Raising a lower bound with many small moment matrices: 5 electrons in 4 orbitals of the methyleneamidogen radical with its C–H4 bond stretched to 2.30 Å

The methyleneamidogen radical (CH₂N, SMILES C=[N]), with its C–H4 bond stretched from 1.10 to 2.30 Å. Bond lengths in Å: C–N 1.21. We keep 5 electrons in 4 localized ROHF/cc-pVDZ orbitals of the doublet, and freeze the other 10. Filled in the mean field: 1 = sp(N), 2 = π(C–N). Half filled: 3 = s(H4). Empty: 4 = π*(C–N).

Let a_p and b_p remove an up and a down electron from orbital p, and E_pq = a_p†a_q + b_p†b_q. Then H = Σ h_pq E_pq + ½ Σ (pq|rs) (E_pq E_rs − δ_qr E_ps) is defined by these rounded integrals, with h_pq = h_qp and (pq|rs) = (qp|rs) = (rs|pq). Any others are set to zero. That can drop small repulsion integrals, apart from their mean field, which we add to h. With that and the rounding, this H is only a model of the active space. Energies are in millihartree.
h11 = −2443, h22 = −2035, h33 = −1259, h44 = −1832, h12 = 15, h13 = 4, h14 = 17, h23 = 85, h24 = 241, h34 = −141
(11|11) = 777, (11|22) = 428, (11|33) = 166, (11|44) = 527, (22|22) = 494, (22|33) = 230, (22|44) = 509, (33|33) = 609, (33|44) = 224, (44|44) = 565
(12|12) = 30, (13|13) = 2, (14|14) = 66, (23|23) = 15, (24|24) = 156, (34|34) = 16
(11|13) = −6, (11|14) = −5, (11|23) = −53, (11|24) = −166, (11|34) = 58, (22|12) = −3, (22|23) = −36, (22|24) = 9, (22|34) = 28, (33|12) = 4, (33|13) = 2, (33|14) = −8, (33|23) = 49, (33|24) = 33, (33|34) = −56, (44|13) = −3, (44|14) = −3, (44|23) = −44, (44|24) = −37, (44|34) = 39
(12|13) = −8, (12|14) = −43, (12|24) = 4, (13|14) = 12, (14|23) = −2, (14|24) = −6, (23|24) = 20, (23|34) = −12, (24|34) = −27

E₀ is the lowest energy of this finite-basis H for 5 electrons with total spin 1/2. ⟨H⟩ is linear in the moments γ_pq = ⟨E_pq⟩ and Γ(pq|rs) = ⟨E_pq E_rs⟩ − δ_qr γ_ps, the spin-free one- and two-electron reduced density matrices (RDMs). As H is real, we can take the state to be real, with γ_pq = γ_qp and Γ(pq|rs) = Γ(rs|pq) = Γ(qp|sr). Minimizing ⟨H⟩ over all values of the moments that meet a chosen set of necessary conditions is a semidefinite program, and gives a lower bound (the variational 2-RDM method, or bootstrap).

Our operators are the excitations E_pq, the triplet excitations M_pq = √6 b_p†a_q, the singlet pairs S_pq = b_q a_p + b_p a_q, the triplet pairs T_pq = √6 a_q a_p, the hole pairs S† and T†, and c_p = √2 a_p and c†. The square roots only clear fractions. Averaging a state over all directions of its spin leaves γ and Γ unchanged, so we always do so, for trial states too. Then γ and Γ determine the averages of our operators' products, through ⟨a_p†a_q⟩ = γ_pq/2, ⟨a_p†b_r†b_s a_q⟩ = [2Γ(pq|rs) + Γ(ps|rq)]/6 and ⟨a_p†a_r†a_s a_q⟩ = [Γ(pq|rs) − Γ(ps|rq)]/6, and the same with a and b exchanged.

The N-representability conditions that we impose are:
- Sum rules, two for the number of electrons and one for the total spin: Σ γ_pp = 5, Σ_r Γ(pq|rr) = 4γ_pq and Σ Γ(pq|qp) = −4.
- The square O†O has ⟨O†O⟩ ≥ 0 for every real combination O of the operators in a chosen basis, so that their moment matrix ⟨A†B⟩ is positive semidefinite. It has a block for each type of operator, and the constant 1 counts as type E. Complete blocks give the P (S, T), Q (S†, T†) and G (E, M) conditions.

For a cubic operator O, the three-body terms cancel in the anticommutator {O†, O} = O†O + OO†, which we take as its square. So ⟨{O†, O}⟩ ≥ 0 is one more condition on the same moments (Erdahl). Cubic operators in the basis get blocks of their own, with entries ⟨{A†, B}⟩. The blocks Ec and Ma hold the products E_pq c_r (spin 1/2) and M_pq a_r (spin 3/2), and if complete they give the T2 condition. Sc and Ta hold S_pq c_r (spin 1/2) and T_pq a_r (spin 3/2), and give T1. Not all are independent, as S_pq c_r + S_qr c_p + S_rp c_q = 0.

This H is small enough to diagonalize, so we do that first. To make a trial state, we take the main kets of the exact lowest state, and optimize and round their amplitudes. This trial state, which we don't normalize, gives an upper bound. In its kets, pq creates the singlet pair a_p†b_q† + a_q†b_p†, pp creates a_p†b_p†, and a lone p creates a_p†.
ψ = 500|11 22 3⟩ − 98|11 44 3⟩ − 25|22 44 3⟩ + 24|11 23 4⟩ − 21|11 44 2⟩ + 19|11 33 4⟩ + 6|11 22 4⟩ + 6|22 33 4⟩ + 5|11 24 3⟩ + |13 22 4⟩
Its energy is U ≈ −6553.649, and its correlation energy, counted from its first ket, is 37. The orbitals hold 1.99, 1.92, 1.00 and 0.09 electrons. By the gap we mean U minus the lower bound, and by a gain or loss a rise or fall of the lower bound. We also use E₀ to judge our progress and decide when to stop.

We start with every linear and quadratic operator in the basis. The bound is then −6554.355.

Small matrices are cheaper than large ones, so instead of enlarging that basis we now choose small sets of operators of one type, and require each set's own moment matrix to be positive semidefinite. Sets may overlap. A step can start a new set, extend one, or merge two, and its cost is the number of new entries below the diagonal. At each step we look for moves that would rule out the current minimizer, and shortlist them by cheap estimates that use ψ. We try each candidate by solving again, and keep the one that gains most for its cost. Those that we show or work through are picked afterwards: the best of each sort of move, and a random sample of the others. Choices are made before rounding, and ties or very near ties are broken arbitrarily. Gains, losses and computed bounds follow from the rounded gaps, so a very small gain or loss shows as zero. Moments, matrix entries, weights and other diagnostics are each rounded from unrounded values, so they can disagree in the last digits, or show as zero when small. Numbers are computed in floating point unless they are called proved. Proved bounds are rounded outwards, and the windows between them come from the printed numbers, as do percentages. By the minimizer we mean the optimal moments, taken near their analytic centre if they aren't unique.

Steps 1 and 2, showing only what we keep:
step | gap | choice | cost | gain
1 | 0.706 | start {S24c3, S33c2} | 1 | 0.193
2 | 0.513 | start {S33c2, S34c2, S44c3} | 3 | 0.157

The dual solution is a certificate: it writes ⟨H⟩ as the bound plus nonnegative terms, such as weighted squares. A term's slack is its value in ψ, so the slacks add up to the gap and show where the bound, or ψ, falls short. In a tight certificate, an operator's square can therefore have a large weight only if the operator nearly annihilates ψ. A certificate's split into squares isn't unique, so squares that we quote in different places can come from different splits.

Step 3. The gap is 0.356. We try 18 candidates, and show 6.
Terms with most slack, taking at most one from each block: the square of M24 − 0.42 M11 − 0.2 M42 − 0.13 M44 + … with weight 91 has 0.14; the square of S24c3 + 0.66 S33c2 with weight 11 has 0.06.
The minimizer has Γ(23|33) = 0.014 (0.003 in ψ; coefficient 98 in ⟨H⟩, counting every term with this moment) and Γ(22|34) = 0.036 (0.026 in ψ; coefficient 56 in ⟨H⟩). For A = S24c3, B = S33c4 and C = S33c2,
⟨{A†, A}⟩ = 4 − 2γ22 − 2γ33 − 2γ44 + Γ(22|33) + 2Γ(22|44) + 2Γ(24|42) + Γ(33|44) = 0.006
⟨{A†, B}⟩ = 2γ23 − 2Γ(23|33) − 2Γ(23|44) − 2Γ(24|43) = −0.008, ⟨{B†, B}⟩ = 8 − 8γ33 − 4γ44 + 4Γ(33|33) + 4Γ(33|44) = 0.004
⟨{A†, C}⟩ = 2γ34 − 2Γ(22|34) − 2Γ(23|42) − 2Γ(33|34) = −0.009, ⟨{B†, C}⟩ = −4γ24 + 4Γ(24|33) = −0.003, ⟨{C†, C}⟩ = 8 − 4γ22 − 8γ33 + 4Γ(22|33) + 4Γ(33|33) = 0.013
So O = A + 0.9B + 0.6C has ⟨{O†, O}⟩ = −0.015, against 0.0061 in ψ.
candidate | a violated O | ⟨{O†, O}⟩ | in ψ | cost | gain
add S33c4 to {S24c3, S33c2} | S24c3 + 0.9 S33c4 + 0.6 S33c2 | −0.015 | 0.0061 | 2 | 0.066
start {M22a4, M43a4} | M43a4 + 0.3 M22a4 | −0.0075 | 0.012 | 1 | 0.012
start {M33a4, M42a4} | M42a4 + 0.07 M33a4 | −0.0028 | 0.010 | 1 | 0.006
start {M42a3, M43a4} | M43a4 − 0.05 M42a3 | −0.012 | 0.0075 | 1 | 0.023
start {S22c3, S23c4, S44c3} | S23c4 − 0.04 S22c3 + 0.04 S44c3 | −0.012 | 0.0053 | 3 | 0.023
start {S24c1, S34c1} | S24c1 − 0.2 S34c1 | −0.0025 | 0.00082 | 1 | 0.034
We start {S24c1, S34c1}.

Step 4. The gap is 0.322. We try 18 candidates, and show 6.
candidate | a violated O | ⟨{O†, O}⟩ | in ψ | cost | gain
merge {S24c3, S33c2} and {S33c2, S34c2, S44c3} | S24c3 + 0.6 S34c2 − 0.05 S44c3 | −0.0053 | 0.0070 | 2 | 0.011
add S33c1 to {S24c1, S34c1} | S33c1 + 0.7 S24c1 − 0.5 S34c1 | −0.0052 | 0.00092 | 2 | 0.055
start {M42a3, M43a4} | M43a4 − 0.05 M42a3 | −0.013 | 0.0075 | 1 | 0.018
start {S22c3, S23c4, S24c3, S44c3} | S23c4 − 0.5 S24c3 − 0.05 S22c3 + 0.05 S44c3 | −0.022 | 0.010 | 6 | 0.019
start {S22c3, S23c4, S44c3} | S23c4 − 0.04 S22c3 + 0.04 S44c3 | −0.012 | 0.0053 | 3 | 0.018
start {S23c4, S44c3} | S23c4 + 0.06 S44c3 | −0.0055 | 0.010 | 1 | 0.004
We add S33c1 to {S24c1, S34c1}.

Step 5. The gap is 0.267. We try 18 candidates, and show 8.
The minimizer has Γ(23|32) = −0.961 (−0.953 in ψ; coefficient 15 in ⟨H⟩) and Γ(34|43) = −0.033 (−0.041 in ψ; coefficient 16 in ⟨H⟩). For A = S23c4 and B = S24c3,
⟨{A†, A}⟩ = 4 − 2γ22 − 2γ33 − 2γ44 + 2Γ(22|33) + Γ(22|44) + 2Γ(23|32) + Γ(33|44) = 0.0043
⟨{A†, B}⟩ = −2 + γ22 + γ33 + γ44 − Γ(22|33) − Γ(22|44) − Γ(23|32) − Γ(24|42) + Γ(34|43) = 0.0083, ⟨{B†, B}⟩ = 4 − 2γ22 − 2γ33 − 2γ44 + Γ(22|33) + 2Γ(22|44) + 2Γ(24|42) + Γ(33|44) = 0.005
So O = A − 0.9B has ⟨{O†, O}⟩ = −0.0066, against 0.037 in ψ.
candidate | a violated O | ⟨{O†, O}⟩ | in ψ | cost | gain
merge {S24c3, S33c2} and {S33c2, S34c2, S44c3} | S24c3 + 0.6 S34c2 − 0.04 S44c3 | −0.0081 | 0.0063 | 2 | 0.018
add S23c4 to {S24c3, S33c2} | S23c4 − 0.9 S24c3 | −0.0066 | 0.037 | 2 | 0.014
add S24c3 to {S33c2, S34c2, S44c3} | S24c3 + 0.6 S34c2 − 0.04 S44c3 | −0.0081 | 0.0063 | 3 | 0.018
add S44c1 to {S24c1, S33c1, S34c1} | S24c1 − 0.3 S33c1 − 0.1 S44c1 | −0.00090 | 0.0010 | 3 | 0.041
start {E32c2, E32c4, E34c4, E44c4} | E32c4 − 0.2 E44c4 + 0.1 E32c2 − 0.1 E34c4 | −0.010 | 0.0094 | 6 | 0.022
start {M42a3, M43a4} | M43a4 − 0.05 M42a3 | −0.017 | 0.0075 | 1 | 0.034
start {S22c3, S23c4, S24c3} | S23c4 − 0.6 S24c3 − 0.07 S22c3 | −0.021 | 0.017 | 3 | 0.018
start {S23c4, S44c3} | S23c4 + 0.06 S44c3 | −0.0085 | 0.010 | 1 | 0.013
We start {M42a3, M43a4}.

Step 6. The gap is 0.233. We try 18 candidates, and show 5.
Slack in each block or other part of the certificate, leaving out any that rounds to zero: E 0.023, M 0.136, S 0.003, S† 0.016, T† 0.002, Ma 0.024, Sc 0.029.
candidate | a violated O | ⟨{O†, O}⟩ | in ψ | cost | gain
add M23a4 to {M42a3, M43a4} | M43a4 − 0.04 M42a3 + 0.03 M23a4 | −0.0030 | 0.0051 | 2 | 0.010
start {E11c3, E13c1} | E13c1 + 0.5 E11c3 | −0.0024 | 0.00003 | 1 | 0.005
start {M23a4, M33a4, M42a4, M43a4} | M42a4 − M43a4 − 0.1 M23a4 + 0.07 M33a4 | −0.016 | 0.0034 | 6 | 0.034
start {M23a4, M42a4, M43a4} | M43a4 − 0.5 M42a4 + 0.06 M23a4 | −0.0040 | 0.0060 | 3 | 0.010
start {S22c1, S33c1, S34c1, S44c1} | S33c1 − 0.4 S34c1 + 0.4 S44c1 + 0.07 S22c1 | −0.0022 | 0.00021 | 6 | 0.012
We start {M23a4, M33a4, M42a4, M43a4}.

Step 7. The gap is 0.199. We try 19 candidates, and show 4.
Terms with most slack: the square of M24 − 0.29 M11 − 0.19 M42 − 0.09 M22 + … with weight 90 has 0.10; the square of E24 − 0.62 E44 − 0.6 E11 + 2.42 + … with weight 95 has 0.024.
The minimizer has Γ(22|34) = 0.0274 (0.0264 in ψ; coefficient 56 in ⟨H⟩) and Γ(23|34) = 0.107 (0.093 in ψ; coefficient −24 in ⟨H⟩). For A = S33c2, B = S34c2, C = S33c4 and D = S44c3,
⟨{A†, A}⟩ = 8 − 4γ22 − 8γ33 + 4Γ(22|33) + 4Γ(33|33) = 0.00796
⟨{A†, B}⟩ = −4γ34 + 2Γ(22|34) + 4Γ(33|34) = −0.003501, ⟨{B†, B}⟩ = 4 − 2γ22 − 2γ33 − 2γ44 + Γ(22|33) + Γ(22|44) + 2Γ(33|44) + 2Γ(34|43) = 0.01150
⟨{A†, C}⟩ = −4γ24 + 4Γ(24|33) = −0.00192, ⟨{B†, C}⟩ = 2γ23 − 2Γ(23|33) + 2Γ(24|43) = 0.00058, ⟨{C†, C}⟩ = 8 − 8γ33 − 4γ44 + 4Γ(33|33) + 4Γ(33|44) = 0.0081
⟨{A†, D}⟩ = −4Γ(24|34) = −0.15663, ⟨{B†, D}⟩ = 2γ24 + 2Γ(23|34) − 2Γ(24|44) = 0.1630, ⟨{C†, D}⟩ = 4γ34 − 4Γ(33|34) − 4Γ(34|44) = 0.0165, ⟨{D†, D}⟩ = 8 − 4γ33 − 8γ44 + 4Γ(33|44) + 4Γ(44|44) = 3.973
So O = A − 0.59B + 0.15C + 0.06D has ⟨{O†, O}⟩ = −0.00014, against 0.00066 in ψ.
candidate | a violated O | ⟨{O†, O}⟩ | in ψ | cost | gain
add S33c4 to {S33c2, S34c2, S44c3} | S33c2 − 0.59 S34c2 + 0.15 S33c4 + 0.06 S44c3 | −0.00014 | 0.00066 | 3 | 0.002
add S44c2 to {S33c2, S34c2, S44c3} | S33c2 − 0.8 S34c2 + 0.2 S44c2 + 0.07 S44c3 | −0.00054 | 0.00084 | 3 | 0.005
add S23c1 to {S24c1, S33c1, S34c1} | S33c1 + 0.5 S24c1 − 0.5 S34c1 + 0.02 S23c1 | −0.00084 | 0.000070 | 3 | 0.011
start {E11c3, E13c1} | E13c1 + 0.5 E11c3 | −0.0024 | 0.00003 | 1 | 0.005
We start {E11c3, E13c1}.

Step 8. The gap is 0.194. We try 18 candidates, and show 6.
The minimizer has Γ(22|34) = 0.0274 (0.0264 in ψ; coefficient 56 in ⟨H⟩) and Γ(23|34) = 0.107 (0.093 in ψ; coefficient −24 in ⟨H⟩). For A = S33c2, B = S34c2, C = S44c2 and D = S44c3,
⟨{A†, A}⟩ = 8 − 4γ22 − 8γ33 + 4Γ(22|33) + 4Γ(33|33) = 0.00780
⟨{A†, B}⟩ = −4γ34 + 2Γ(22|34) + 4Γ(33|34) = −0.00386, ⟨{B†, B}⟩ = 4 − 2γ22 − 2γ33 − 2γ44 + Γ(22|33) + Γ(22|44) + 2Γ(33|44) + 2Γ(34|43) = 0.01102
⟨{A†, C}⟩ = 4Γ(34|34) = 0.0010, ⟨{B†, C}⟩ = −4γ34 + 2Γ(22|34) + 4Γ(34|44) = 0.0072, ⟨{C†, C}⟩ = 8 − 4γ22 − 8γ44 + 4Γ(22|44) + 4Γ(44|44) = 0.025
⟨{A†, D}⟩ = −4Γ(24|34) = −0.1570, ⟨{B†, D}⟩ = 2γ24 + 2Γ(23|34) − 2Γ(24|44) = 0.1638, ⟨{C†, D}⟩ = −4γ23 + 4Γ(23|44) = 0.009, ⟨{D†, D}⟩ = 8 − 4γ33 − 8γ44 + 4Γ(33|44) + 4Γ(44|44) = 3.972
So O = A − 0.8B + 0.2C + 0.07D has ⟨{O†, O}⟩ = −0.00049, against 0.00084 in ψ.
candidate | a violated O | ⟨{O†, O}⟩ | in ψ | cost | gain
merge {S24c3, S33c2} and {S33c2, S34c2, S44c3} | S33c2 − 0.6 S34c2 + 0.2 S24c3 + 0.06 S44c3 | −0.00025 | 0.00063 | 2 | 0.001
add S11c2 to {S33c2, S34c2, S44c3} | S33c2 − 0.64 S34c2 + 0.066 S44c3 − 0.004 S11c2 | −0.00010 | 0.00040 | 3 | 0.002
add S44c2 to {S33c2, S34c2, S44c3} | S33c2 − 0.8 S34c2 + 0.2 S44c2 + 0.07 S44c3 | −0.00049 | 0.00084 | 3 | 0.004
add S23c1 to {S24c1, S33c1, S34c1} | S33c1 + 0.5 S24c1 − 0.5 S34c1 + 0.02 S23c1 | −0.00080 | 0.000070 | 3 | 0.010
start {S11c4, S22c4, S23c4, S44c3} | S22c4 − 0.7 S23c4 − 0.2 S11c4 − 0.07 S44c3 | −0.0045 | 0.0019 | 6 | 0.015
start {S22c3, S23c4, S33c4} | S33c4 + 0.7 S23c4 − 0.07 S22c3 | −0.0016 | 0.0032 | 3 | 0.001
We add S23c1 to {S24c1, S33c1, S34c1}.

Step 9. The gap is 0.184. We try 19 candidates, and show 8.
The minimizer has Γ(22|34) = 0.030 (0.026 in ψ; coefficient 56 in ⟨H⟩) and Γ(23|34) = 0.108 (0.093 in ψ; coefficient −24 in ⟨H⟩). For A = M42a4, B = M32a4, C = M33a4 and D = M23a4,
⟨{A†, A}⟩ = 3γ44 − Γ(22|44) − 2Γ(24|42) − 3Γ(44|44) = 0.01932
⟨{A†, B}⟩ = 3γ34 − 2Γ(22|34) − Γ(23|42) − 3Γ(34|44) = −0.00761, ⟨{B†, B}⟩ = 3γ33 − 2Γ(22|33) + Γ(22|44) − Γ(23|32) − Γ(24|42) − 2Γ(33|44) − Γ(34|43) = 0.0156
⟨{A†, C}⟩ = −2Γ(23|34) − Γ(24|33) = −0.1955, ⟨{B†, C}⟩ = −3Γ(23|33) + Γ(23|44) − Γ(24|43) = −0.0063, ⟨{C†, C}⟩ = 3γ33 − 3Γ(33|33) − Γ(33|44) − 2Γ(34|43) = 2.987
⟨{A†, D}⟩ = −3Γ(23|24) = 0.0914, ⟨{B†, D}⟩ = −3Γ(23|23) = 0.0003, ⟨{C†, D}⟩ = 3γ23 − 3Γ(23|33) − 2Γ(23|44) − Γ(24|43) = 0.000, ⟨{D†, D}⟩ = 3γ22 − 2Γ(22|33) − 2Γ(22|44) − Γ(23|32) − Γ(24|42) + Γ(33|44) − Γ(34|43) = 2.98
So O = A + 0.5B + 0.07C − 0.03D has ⟨{O†, O}⟩ = −0.00038, against 0.0046 in ψ.
candidate | a violated O | ⟨{O†, O}⟩ | in ψ | cost | gain
add M32a4 to {M23a4, M33a4, M42a4, M43a4} | M42a4 + 0.4 M32a4 − 0.4 M43a4 + 0.07 M33a4 − 0.05 M23a4 | −0.0018 | 0.0022 | 4 | 0.007
add S11c2 to {S33c2, S34c2, S44c3} | S33c2 − 0.6 S34c2 + 0.065 S44c3 − 0.004 S11c2 | −0.000086 | 0.00032 | 3 | 0.002
add S11c3 to {S33c2, S34c2, S44c3} | S33c2 − 0.6 S34c2 + 0.065 S44c3 + 0.004 S11c3 | −0.000041 | 0.00036 | 3 | 0.001
add S12c4 to {S33c2, S34c2, S44c3} | S33c2 − 0.7 S34c2 − 0.2 S12c4 + 0.07 S44c3 | −0.00030 | 0.0011 | 3 | 0.003
add S22c4 to {S33c2, S34c2, S44c3} | S33c2 − 0.8 S34c2 − 0.2 S22c4 + 0.075 S44c3 | −0.00038 | 0.0017 | 3 | 0.004
add S33c4 to {S33c2, S34c2, S44c3} | S33c2 − 0.6 S34c2 + 0.2 S33c4 + 0.06 S44c3 | −0.00027 | 0.00087 | 3 | 0.004
add S22c1 to {S23c1, S24c1, S33c1, S34c1} | S24c1 − 0.27 S34c1 + 0.2 S33c1 + 0.01 S22c1 | −0.000046 | 0.000082 | 4 | 0.000
start {S11c4, S22c4, S23c4, S44c3} | S22c4 − 0.8 S23c4 − 0.2 S11c4 − 0.07 S44c3 | −0.0056 | 0.0025 | 6 | 0.016
We start {S11c4, S22c4, S23c4, S44c3}.

Step 10. The gap is 0.168. We try 20 candidates, and show 6.
candidate | a violated O | ⟨{O†, O}⟩ | in ψ | cost | gain
merge {S33c2, S34c2, S44c3} and {S11c4, S22c4, S23c4, S44c3} | S22c4 + 0.6 S34c2 − 0.3 S23c4 − 0.24 S11c4 − 0.07 S44c3 | −0.00065 | 0.0023 | 6 | 0.003
add M32a4 to {M23a4, M33a4, M42a4, M43a4} | M42a4 + 0.4 M32a4 − 0.4 M43a4 + 0.07 M33a4 − 0.05 M23a4 | −0.0026 | 0.0022 | 4 | 0.010
add S33c4 to {S33c2, S34c2, S44c3} | S33c2 + 0.3 S33c4 + 0.04 S44c3 | −0.00017 | 0.0012 | 3 | 0.002
add S24c3 to {S11c4, S22c4, S23c4, S44c3} | S22c4 − 0.8 S23c4 − 0.5 S24c3 − 0.24 S11c4 − 0.07 S44c3 | −0.00055 | 0.0019 | 4 | 0.002
start {S22c1, S23c1, S44c1} | S44c1 + 0.2 S22c1 − 0.09 S23c1 | −0.0018 | 0.00021 | 3 | 0.020
start {S24c1, S34c1, S44c1} | S24c1 − 0.2 S34c1 − 0.05 S44c1 | −0.00010 | 0.000052 | 3 | 0.000
We start {S22c1, S23c1, S44c1}.

Step 11. The gap is 0.148. We try 19 candidates, and show 6.
The minimizer has Γ(22|23) = 0.007 (0.001 in ψ; coefficient −72 in ⟨H⟩) and Γ(22|34) = 0.0294 (0.0264 in ψ; coefficient 56 in ⟨H⟩). For A = M22a3, B = M22a4, C = M32a4 and D = M43a4,
⟨{A†, A}⟩ = 3γ22 − 3Γ(22|22) − Γ(22|33) − 2Γ(23|32) = 0.0008
⟨{A†, B}⟩ = −Γ(22|34) − 2Γ(23|42) = −0.0049, ⟨{B†, B}⟩ = 3γ22 − 3Γ(22|22) − Γ(22|44) − 2Γ(24|42) = 0.019
⟨{A†, C}⟩ = −3Γ(23|43) = −0.0040, ⟨{B†, C}⟩ = 3γ23 − 3Γ(22|23) − 2Γ(23|44) − Γ(24|43) = 0.003, ⟨{C†, C}⟩ = 3γ33 − 2Γ(22|33) + Γ(22|44) − Γ(23|32) − Γ(24|42) − 2Γ(33|44) − Γ(34|43) = 0.015
⟨{A†, D}⟩ = Γ(22|44) + 2Γ(24|42) = −0.0026, ⟨{B†, D}⟩ = −Γ(22|34) − 2Γ(23|42) = −0.005, ⟨{C†, D}⟩ = −3Γ(23|43) = −0.004, ⟨{D†, D}⟩ = 3γ44 − Γ(33|44) − 2Γ(34|43) − 3Γ(44|44) = 0.018
So O = A + 0.3B + 0.2C + 0.2D has ⟨{O†, O}⟩ = −0.0023, against 0.0025 in ψ.
candidate | a violated O | ⟨{O†, O}⟩ | in ψ | cost | gain
merge {S33c2, S34c2, S44c3} and {S11c4, S22c4, S23c4, S44c3} | S22c4 + S34c2 − 0.25 S11c4 − 0.2 S23c4 − 0.08 S44c3 | −0.0029 | 0.0054 | 6 | 0.021
add M32a4 to {M23a4, M33a4, M42a4, M43a4} | M42a4 + 0.4 M32a4 − 0.4 M43a4 + 0.07 M33a4 − 0.05 M23a4 | −0.0028 | 0.0022 | 4 | 0.018
add S12c4 to {S33c2, S34c2, S44c3} | S33c2 − S34c2 − 0.4 S12c4 + 0.08 S44c3 | −0.00094 | 0.0038 | 3 | 0.005
start {M22a3, M22a4, M32a3, M42a3} | M22a3 + 0.9 M22a4 + 0.05 M32a3 + 0.05 M42a3 | −0.010 | 0.0004 | 6 | 0.019
start {M22a3, M22a4, M32a4, M43a4} | M22a3 + 0.3 M22a4 + 0.2 M32a4 + 0.2 M43a4 | −0.0023 | 0.0025 | 6 | 0.003
start {M22a3, M22a4, M42a3} | M22a3 + 0.4 M22a4 + 0.03 M42a3 | −0.0030 | 0.0026 | 3 | 0.003
We add M32a4 to {M23a4, M33a4, M42a4, M43a4}.

Step 12. The gap is 0.130. We try 18 candidates, and show 7.
Slack by part: E 0.012, M 0.067, S 0.004, S† 0.009, T† 0.004, Ma 0.014, Sc 0.020.
The minimizer has Γ(22|34) = 0.0297 (0.0264 in ψ; coefficient 56 in ⟨H⟩). For A = S33c2, B = S34c2, C = S44c3 and D = S14c3,
⟨{A†, A}⟩ = 8 − 4γ22 − 8γ33 + 4Γ(22|33) + 4Γ(33|33) = 0.00768
⟨{A†, B}⟩ = −4γ34 + 2Γ(22|34) + 4Γ(33|34) = −0.002819, ⟨{B†, B}⟩ = 4 − 2γ22 − 2γ33 − 2γ44 + Γ(22|33) + Γ(22|44) + 2Γ(33|44) + 2Γ(34|43) = 0.01091
⟨{A†, C}⟩ = −4Γ(24|34) = −0.1500, ⟨{B†, C}⟩ = 2γ24 + 2Γ(23|34) − 2Γ(24|44) = 0.1565, ⟨{C†, C}⟩ = 8 − 4γ33 − 8γ44 + 4Γ(33|44) + 4Γ(44|44) = 3.972
⟨{A†, D}⟩ = −2Γ(12|43) − 2Γ(13|42) = −0.0018, ⟨{B†, D}⟩ = γ12 − Γ(12|44) + Γ(13|32) − Γ(14|42) = 0.0041, ⟨{C†, D}⟩ = −4γ14 + 2Γ(14|33) + 4Γ(14|44) = 0.011, ⟨{D†, D}⟩ = 4 − 2γ11 − 2γ33 − 2γ44 + Γ(11|33) + 2Γ(11|44) + 2Γ(14|41) + Γ(33|44) = 0.080
So O = A − 0.7B + 0.064C + 0.05D has ⟨{O†, O}⟩ = −0.00018, against 0.00084 in ψ.
candidate | a violated O | ⟨{O†, O}⟩ | in ψ | cost | gain
merge {S33c2, S34c2, S44c3} and {S11c4, S22c4, S23c4, S44c3} | S22c4 + 0.6 S34c2 − 0.3 S23c4 − 0.24 S11c4 − 0.07 S44c3 | −0.0013 | 0.0023 | 6 | 0.021
add M22a3 to {M23a4, M32a4, M33a4, M42a4, M43a4} | M42a4 + 0.9 M22a3 + 0.6 M32a4 + 0.06 M33a4 − 0.05 M23a4 | −0.0022 | 0.0034 | 5 | 0.019
add S14c3 to {S33c2, S34c2, S44c3} | S33c2 − 0.7 S34c2 + 0.064 S44c3 + 0.05 S14c3 | −0.00018 | 0.00084 | 3 | 0.002
add S44c1 to {S23c1, S24c1, S33c1, S34c1} | S24c1 − 0.2 S34c1 − 0.05 S44c1 | −0.00017 | 0.000052 | 4 | 0.003
add S24c3 to {S11c4, S22c4, S23c4, S44c3} | S22c4 − 0.8 S23c4 − 0.5 S24c3 − 0.24 S11c4 − 0.07 S44c3 | −0.0011 | 0.0019 | 4 | 0.009
add S34c2 to {S11c4, S22c4, S23c4, S44c3} | S22c4 + 0.8 S34c2 − 0.24 S11c4 − 0.06 S44c3 | −0.00084 | 0.0032 | 4 | 0.009
start {M22a3, M22a4, M32a3, M42a3} | M22a4 + 0.9 M22a3 + 0.06 M32a3 + 0.05 M42a3 | −0.0032 | 0.00046 | 6 | 0.004
We add M22a3 to {M23a4, M32a4, M33a4, M42a4, M43a4}.

Step 13. The gap is 0.111. We try 20 candidates, and show 7.
Terms with most slack: the square of M24 − 0.19 M42 − 0.12 M14 + 0.08 M12 + … with weight 44 has 0.037; the square of M42a4 − 0.59 M43a4 + 0.38 M22a3 + 0.24 M32a4 + … with weight 21 has 0.019; the square of S33c2 − 0.69 S34c2 + 0.06 S44c3 with weight 18 has 0.011.
candidate | a violated O | ⟨{O†, O}⟩ | in ψ | cost | gain
merge {S33c2, S34c2, S44c3} and {S11c4, S22c4, S23c4, S44c3} | S22c4 − 0.9 S33c2 + 0.7 S34c2 − 0.6 S23c4 − 0.25 S11c4 − 0.12 S44c3 | −0.0017 | 0.0017 | 6 | 0.009
add S11c2 to {S33c2, S34c2, S44c3} | S33c2 − 0.7 S34c2 + 0.065 S44c3 − 0.004 S11c2 | −0.00011 | 0.00053 | 3 | 0.002
add S11c3 to {S33c2, S34c2, S44c3} | S33c2 − 0.7 S34c2 + 0.065 S44c3 + 0.004 S11c3 | −0.000063 | 0.00060 | 3 | 0.001
add S44c2 to {S33c2, S34c2, S44c3} | S33c2 − 0.8 S34c2 + 0.1 S44c2 + 0.07 S44c3 | −0.00038 | 0.00073 | 3 | 0.006
add S12c4 to {S11c4, S22c4, S23c4, S44c3} | S22c4 − 0.7 S23c4 + 0.4 S12c4 − 0.25 S11c4 − 0.07 S44c3 | −0.0011 | 0.0019 | 4 | 0.005
add S14c2 to {S11c4, S22c4, S23c4, S44c3} | S22c4 − 0.67 S23c4 − 0.25 S11c4 − 0.2 S14c2 − 0.06 S44c3 | −0.00034 | 0.0011 | 4 | 0.003
start {S22c1, S33c1, S34c1, S44c1} | S33c1 − 0.4 S34c1 + 0.4 S44c1 + 0.07 S22c1 | −0.0010 | 0.00021 | 6 | 0.004
We add S44c2 to {S33c2, S34c2, S44c3}.

Steps 14 to 17, showing only what we keep:
step | gap | choice | cost | gain
14 | 0.105 | add S12c4 to {S11c4, S22c4, S23c4, S44c3} | 4 | 0.005
15 | 0.100 | merge {S33c2, S34c2, S44c2, S44c3} and {S11c4, S12c4, S22c4, S23c4, S44c3} | 12 | 0.007
16 | 0.093 | merge {S23c1, S24c1, S33c1, S34c1} and {S22c1, S23c1, S44c1} | 6 | 0.006
17 | 0.087 | add S22c3 to {S11c4, S12c4, S22c4, S23c4, S33c2, S34c2, S44c2, S44c3} | 8 | 0.005

We stop here to keep the program small. We end with 6 sets and 69 entries, for which the bound is −6553.731 and the gap is 0.082:
set | loss if removed
E11c3, E13c1 | 0.003
M42a3, M43a4 | 0.000
M22a3, M23a4, M32a4, M33a4, M42a4, M43a4 | 0.058
S24c3, S33c2 | 0.000
S22c1, S23c1, S24c1, S33c1, S34c1, S44c1 | 0.122
S11c4, S12c4, S22c3, S22c4, S23c4, S33c2, S34c2, S44c2, S44c3 | 0.138
Merging all the sets of each type would take 142 entries and leave a gap of 0.076.

Completing every cubic block would leave a gap of 0.014.

The sum-of-squares certificate for the conditions that we chose, rounded to rational numbers and verified in exact arithmetic, proves E₀ ≥ −6553.731. These are some of its main squares:
weight | operator | slack
130 | E24 − 0.33 E44 − 0.32 E11 + 1.27 + … | 0.004
35 | S44c1 + 0.19 S22c1 − 0.16 S24c1 − 0.08 S23c1 + … | 0.001
27 | S33c1 − 0.52 S34c1 + 0.52 S24c1 + … | 0.002
24 | M42a4 − 0.57 M43a4 + 0.33 M22a3 + 0.27 M32a4 + … | 0.017
12 | S33c2 − 0.81 S34c2 − 0.63 S22c4 + 0.49 S23c4 + … | 0.017
3.3 | E13c1 + 0.5 E11c3 | 0.0001
Since S34c1 takes an electron from the nearly empty π*(C–N), and its adjoint puts an electron into the nearly full sp(N), both nearly annihilate ψ, and its square averages to only 0.082 there.
Since S34c2 takes an electron from the nearly empty π*(C–N), and its adjoint puts an electron into the nearly full π(C–N), both nearly annihilate ψ, and its square averages to only 0.011 there.
To see why E13c1 and E11c3 go together, note that E13c1|11 22 3⟩ = −0.5 E11c3|11 22 3⟩. So this ket of ψ is annihilated by E13c1 + 0.5 E11c3. Its square averages to less than 0.001 in ψ, against 2.0 for E13c1 alone.

With the trial state, we have proved −6553.731 ≤ E₀ ≤ −6553.648, a window of 0.083, or 0.22% of ψ's correlation energy. Our earlier diagonalization gave E₀ ≈ −6553.662, so the lower bound is off by 0.069 and the upper by 0.014.